A Landau-level droplet of seven spin-polarized fermions at L = 65 with Coulomb repulsion: bounds from smaller clusters

Seven spin-polarized fermions in the plane are restricted to one Landau level, with orbitals of angular momentum 0, 1, 2, … and total angular momentum L = 65, which leaves 9,953 states. A pair of relative angular momentum m (odd) has the energy V_m = (2m − 1)!!/(2m)!!, which is 1/r in the lowest level, scaled. Bound the least interaction energy E.

Bounds are rounded outwards (lower ones down, upper ones up), the certificate's constant down, and the first term of each S(x) up. Gaps come from the printed numbers.

The energy is Σ V_m n_m, where n_m ≥ 0 is the mean number of pairs with that m, so conditions on the n_m bound it from below. The m of the 21 pairs sum to 7/2 times the part of L that isn't in the centre of mass, so Σ m n_m ≤ 7·65/2 = 227.5, a mean m ≤ 65/6. The optimum, on the convex hull of V_m, is n₉ = 1.75 and n₁₁ = 19.25, with V₉ ≈ 0.1855 and V₁₁ ≈ 0.1682, so E ≥ 1.75·0.1855 + 19.25·0.1682 → 3.56.

The guiding-centre structure factor at wave number √x is a mean square. Averaged over directions, that says S(x) = 3.5 exp(x/2) + Σ n_m L_m(x) ≥ 0, with Laguerre's L_m. With the first term rounded up, that optimum has S(0.3) ≈ 4.07 + 1.75·(−0.418) + 19.25·(−0.465) ≈ −5.6. Imposing it at 19 points up to x = 5 gives 4.07, at n₅ ≈ 8.54, n₇ ≈ 4.73, n₁₉ ≈ 5.31 and n₂₁ ≈ 2.42 (rounded afterwards). The rounded certificate is V_m ≥ 0.3027 − 0.00814 m + 0.0757 L_m(0.3) + 0.0295 L_m(0.4) for m = 1, 3, …, 65, so E ≥ 21·0.3027 − 0.00814·227.5 − 0.0757·4.07 − 0.0295·4.28 ≥ 4.07.

Clusters give another bound. Let e_k(M) be the least energy of k particles with angular momentum M. Any k of the seven have the same energy per pair as the whole, and a mean internal M ≤ 65(k − 1)/6, so the lower convex hull of e_k over all M ≤ 65 bounds that energy. Only M near the mean are listed, but the hull also takes in the others, bounded by diagonalization or by the hull for k − 1.
k = 3, mean M ≤ 65/3: for M = 17 to 26, e₃ ≥ 0.6117, 0.5682, 0.5682, 0.5597, 0.5255, 0.5255, 0.5188, 0.4912, 0.4912, 0.4858. The hull rests on M = 21 and 24, so E ≥ (21/3)·[(7/9)·0.5255 + (2/9)·0.4912] ≥ 3.62.
k = 4, mean M ≤ 65/2: for M = 28 to 37, e₄ ≥ 1.2018, 1.1857, 1.1322, 1.1322, 1.1183, 1.1052, 1.0617, 1.0617, 1.0502, 1.0399. The hull rests on M = 30 and 34, so E ≥ (21/6)·[(3/8)·1.1322 + (5/8)·1.0617] ≥ 3.80.

From above, the best single configuration, in the orbitals 0, 8, 9, 10, 11, 13, 14, has n₁, n₃, …, n₁₅ ≈ 1.75, 2.71, 3.57, 2.59, 1.47, 1.08, 1.07, 1.12 and, from all its unrounded n_m, E ≤ 4.63. Diagonalization gives 0.06, 4.10, 3.56, 2.33, 1.68, 1.46, 1.39, 1.33 and E ≤ 4.26.
bound | largest matrix | E ≥ | gap/4.26 | time
pairs | 1 | 3.56 | 16% | –
pairs and S(x) | 1 | 4.07 | 4.5% | 50 ms
k = 3 | 56 | 3.62 | 15% | 20 ms
k = 4 | 588 | 3.80 | 11% | 0.5 s

For L = 62 to 67, the best of these methods, rerun at each L, put E in [4.16, 4.39], [4.13, 4.29], [4.09, 4.29], [4.07, 4.26], [4.04, 4.23], [4.01, 4.19].